Exactly solvable pieces for the mixed-spin (3/2, 1/2) Heisenberg model on the pendant-spin ruby lattice, J = (1, 1/4, 1/2)

Spins 3/2 (A sites) and 1/2 (B sites) sit on the infinite ruby lattice with one extra site hanging from every site. Its 2D cell has twelve sites (A1 to A6, B1 to B6), and A4(0,1) is A4 shifted by (0,1) cells. Each cell's 18 bonds form three symmetry classes:
class 1, J₁ = 1: A1–A3, A1–A6, A2–A4, A2–A5, A3–A6, A4–A5 (making triangles)
class 2, J₂ = 1/4: A1–A2, A1–A4(0,1), A2–A3(−1,0), A3–A5(0,1), A4–A6(−1,0), A5–A6 (making hexagons)
class 3, J₃ = 1/2: A1–B1, A2–B2, A3–B6, A4–B3, A5–B4, A6–B5 (to the pendant sites, making dimers)
H = Σ J Sᵢ·Sⱼ counts each bond once, with ħ = 1. Bound the ground-state energy per site, e.

Decimal bounds are rounded outwards (lower ones down, upper ones up). Gaps and percentages come from the printed numbers.

Let cₖ be the mean of ⟨S·S⟩ over class k. The classes have 1/2, 1/2 and 1/2 bonds per site, so e = (1/2)c₁ + (1/8)c₂ + (1/4)c₃. An operator inequality on a small piece, averaged over its symmetry copies, constrains c₁, c₂ and c₃ in any state. Minimizing e under such constraints gives a lower bound. A piece's sites are numbered as listed, and a sum of spins shares its letter with its quantum number.

Single bonds allow −15/4 ≤ c₁, c₂ ≤ 9/4 for spins 3/2 and 3/2 and −5/4 ≤ c₃ ≤ 3/4 for spins 1/2 and 3/2, so e ≥ −85/32, with the optimum c = (−15/4, −15/4, −5/4).

Stars.
(a) On the three-arm star {A1, B1, A3, A6}, K = S₂+S₃+S₄ and T = S₁+K give S₁·K = (1/2)T(T+1) − (1/2)K(K+1) − 15/8, with minimum −27/4 at (K, T) = (7/2, 2) (next −21/4 at (5/2, 1), then −15/4 at (3/2, 0) and (7/2, 3)). Its bonds 1–3, 1–4 (class 1) and 1–2 (class 3) give 2c₁ + c₃ ≥ −27/4, which the last optimum's −35/4 violates.
(b) On the four-arm star {A1, B1, A2, A3, A6}, K = S₂+S₃+S₄+S₅ and T = S₁+K give S₁·K = (1/2)T(T+1) − (1/2)K(K+1) − 15/8, with minimum −9 at (K, T) = (5, 7/2) (next −15/2 at (4, 5/2), then −6 at (3, 3/2)). Its bonds 1–4, 1–5 (class 1), 1–3 (class 2) and 1–2 (class 3) give 2c₁ + c₂ + c₃ ≥ −9, which the last optimum's −25/2 violates.
By (a) and (b), e = (1/8)(2c₁ + c₃) + (1/8)(2c₁ + c₂ + c₃) ≥ −27/32 − 9/8 = −63/32, now at c = (−3, −9/4, −3/4).

Simplices.
(c) On the triangle {A1, A3, A6}, T = S₁+S₂+S₃ gives S₁·S₂ + S₁·S₃ + S₂·S₃ = (1/2)T(T+1) − 45/8, with minimum −21/4 at T = 1/2 (next −15/4 at 3/2, then −5/4 at 5/2). Its three bonds of class 1 give 3c₁ ≥ −21/4, which the last optimum's −9 violates.
The new optimum also rests on a piece of an earlier kind.
(d) The three-arm star {A1, B1, A2, A4(0,1)} has the levels of (a). Its bonds 1–3, 1–4 (class 2) and 1–2 (class 3) give 2c₂ + c₃ ≥ −27/4, which the last optimum's −21/4 satisfies.
By c₃ ≥ −5/4, (d) and (c), e = (3/16)c₃ + (1/16)(2c₂ + c₃) + (1/6)(3c₁) ≥ −15/64 − 27/64 − 7/8 = −49/32, now at c = (−7/4, −11/4, −5/4).

Complete multipartite pieces gain nothing, as c = (−7/4, −11/4, −5/4) still satisfies the one inequality kept for these pieces: 2c₁ + 2c₂ ≥ −12, from equal weights on the square {A1, A5, A2, A6} (opposite corners first).

Pieces with weighted inner bonds.
(e) On the tailed triangle {A1, B1, A3, A6}, K = S₃+S₄, L = S₂+K and T = S₁+L give 4S₁·L + 3S₃·S₄ = 2T(T+1) − 2L(L+1) + (3/2)K(K+1) − 75/4, with minimum −93/4 at (K, L, T) = (1, 3/2, 0) and (2, 5/2, 1) (next −81/4 at (3, 7/2, 2)). Its bonds 1–3, 1–4, 3–4 (class 1) and 1–2 (class 3), counted with their weights, give 11c₁ + 4c₃ ≥ −93/4, which the last optimum's −97/4 violates.
(f) On the 5-site piece {A1, B1, A2, A3, A6}, K = S₄+S₅, L = S₂+S₃+K and T = S₁+L give 4S₁·L + 3S₄·S₅ = 2T(T+1) − 2L(L+1) + (3/2)K(K+1) − 75/4, with minimum −129/4 at (K, L, T) = (1, 3, 3/2) and (2, 4, 5/2) (next −117/4 at (0, 2, 1/2) and (3, 5, 7/2)). Its bonds 1–4, 1–5, 4–5 (class 1), 1–3 (class 2) and 1–2 (class 3), counted with their weights, give 11c₁ + 4c₂ + 4c₃ ≥ −129/4, which the last optimum's −141/4 violates.
By c₃ ≥ −5/4, (e) and (f), e = (3/44)c₃ + (5/352)(11c₁ + 4c₃) + (1/32)(11c₁ + 4c₂ + 4c₃) ≥ −15/176 − 465/1408 − 129/128 = −501/352, now at c = (−73/44, −9/4, −5/4).

Trial states give upper bounds.
Point the spins in a plane, with A1 at 0°, A2 at 180°, A3 at 120°, A4 at 300°, A5 at 60°, A6 at 240°, B1 at 180°, B2 at 0°, B3 at 120°, B4 at 240°, B5 at 60°, B6 at 300°, and turn them by 120° and 240° per cell along the two axes. Then c₁ = (9/4)cos 120°, c₂ = (9/4)cos 180° and c₃ = (3/4)cos 180°, so e ≤ −33/32 = −1.03125.
Put A2, A6, B1, B3, B4 and B6 down and A1, A3, A4, A5, B2 and B5 up, reversing with each step along the second axis. Then 4 of 6, 6 of 6 and 6 of 6 bonds are antiparallel, so c = (−3/4, −9/4, −3/4) and e ≤ −27/32 = −0.84375.
On each antiparallel bond of class 1 or 3, with i up and j down, now apply exp(−2iθ SˣᵢSʸⱼ), and write s = sin θ, u = cos θ. These gates commute, and a partner of spin S shortens a site's mean spin by u^(2S). Summing 2S over a site's partners gives m = 4 (A1, A3, A4, A5), 7 (A2, A6) and 3 (B1, B2, B3, B4, B5, B6). With g = uᵐ⁻¹, a gated bond's ⟨S·S⟩ is multiplied by gᵢgⱼ + s(gᵢ + gⱼ), and any other's by u^(2S) for each partner that its ends don't share:
  c₁ = (3/4)u² − (3/2)u⁹ − (3/2)su³ − (3/2)su⁶
  c₂ = −(3/4)u⁸ − (3/2)u¹¹
  c₃ = −(1/2)u⁵ − (1/4)u⁸ − (3/4)su² − (1/2)su³ − (1/4)su⁶
At s = 0.17, c ≈ (−1.06378, −1.94355, −0.93106) and e ≤ −1.0075.
Or isolate the triangles {A1, A3, A6} and {A2, A4, A5}, repeated in every cell, and leave the other six spins unpolarized. Rotation-averaged ground states make all other bonds vanish. On {A1, A3, A6}, the levels are those of (c). So e ≤ (−2 × 21/4)/12 = −7/8 = −0.875.

Each row keeps the pieces above it, except in the last column. Gaps run from the exact fractions above to the −33/32 of the coplanar state, relative to its magnitude.
pieces added | inequalities kept for these pieces (the strongest for each left side) | e ≥ | gap | e ≥ from these and single bonds
single bonds | 6 | −2.6563 | 158% | −2.6563
stars | 13 | −1.9688 | 91% | −1.9688
simplices | 1 | −1.5313 | 48% | −1.6563
complete multipartite pieces | 1 | −1.5313 | 48% | −2.4688
pieces with weighted inner bonds | 32 | −1.4233 | 38% | −1.4233
The last column also rests on:
  for simplices, e = (1/8)c₂ + (1/4)c₃ + (1/6)(3c₁) ≥ −15/32 − 5/16 − 7/8 = −53/32
  for complete multipartite pieces, e = (3/8)c₁ + (1/4)c₃ + (1/16)(2c₁ + 2c₂) ≥ −45/32 − 5/16 − 3/4 = −79/32
Of the inequalities kept in all rows together, 40 aren't printed above, as no bound in the table needs them.

So −1.4233 ≤ e ≤ −1.0312. The coplanar state, with c = (−9/8, −9/4, −3/4), leaves slack 1/2 in c₃ ≥ −5/4, 63/8 in (e) and 63/8 in (f). Multiplied by 3/44, 5/352 and 1/32, that is 8.7%, 28.5% and 62.8% of the gap of 69/176. With e ≤ −33/32, single bonds and the lettered inequalities force −1.750 ≤ c₁ ≤ −0.750; c₂ ≤ 0.887.

Varying J₃ alone also uses:
  11c₁ + 8c₂ ≥ −153/4, from weights 4 (1–2, 1–3, 1–4, 1–5) and 3 (4–5) on the 5-site piece {A1, A2, A4(0,1), A3, A6}
  11c₁ + 8c₂ + 4c₃ ≥ −165/4, from weights 4 (1–2, 1–3, 1–4, 1–5, 1–6) and 3 (5–6) on the 6-site piece {A1, B1, A2, A4(0,1), A3, A6}
The bound is then a broken line:
J₃ | optimal c | e ≥
0 to 1/8 | (−7/4, −19/8, −3/4) | −75/64 − (3/8)J₃
1/8 to 4/11 | (−7/4, −9/4, −1) | −37/32 − (1/2)J₃
4/11 to 2 | (−73/44, −9/4, −5/4) | −391/352 − (5/8)J₃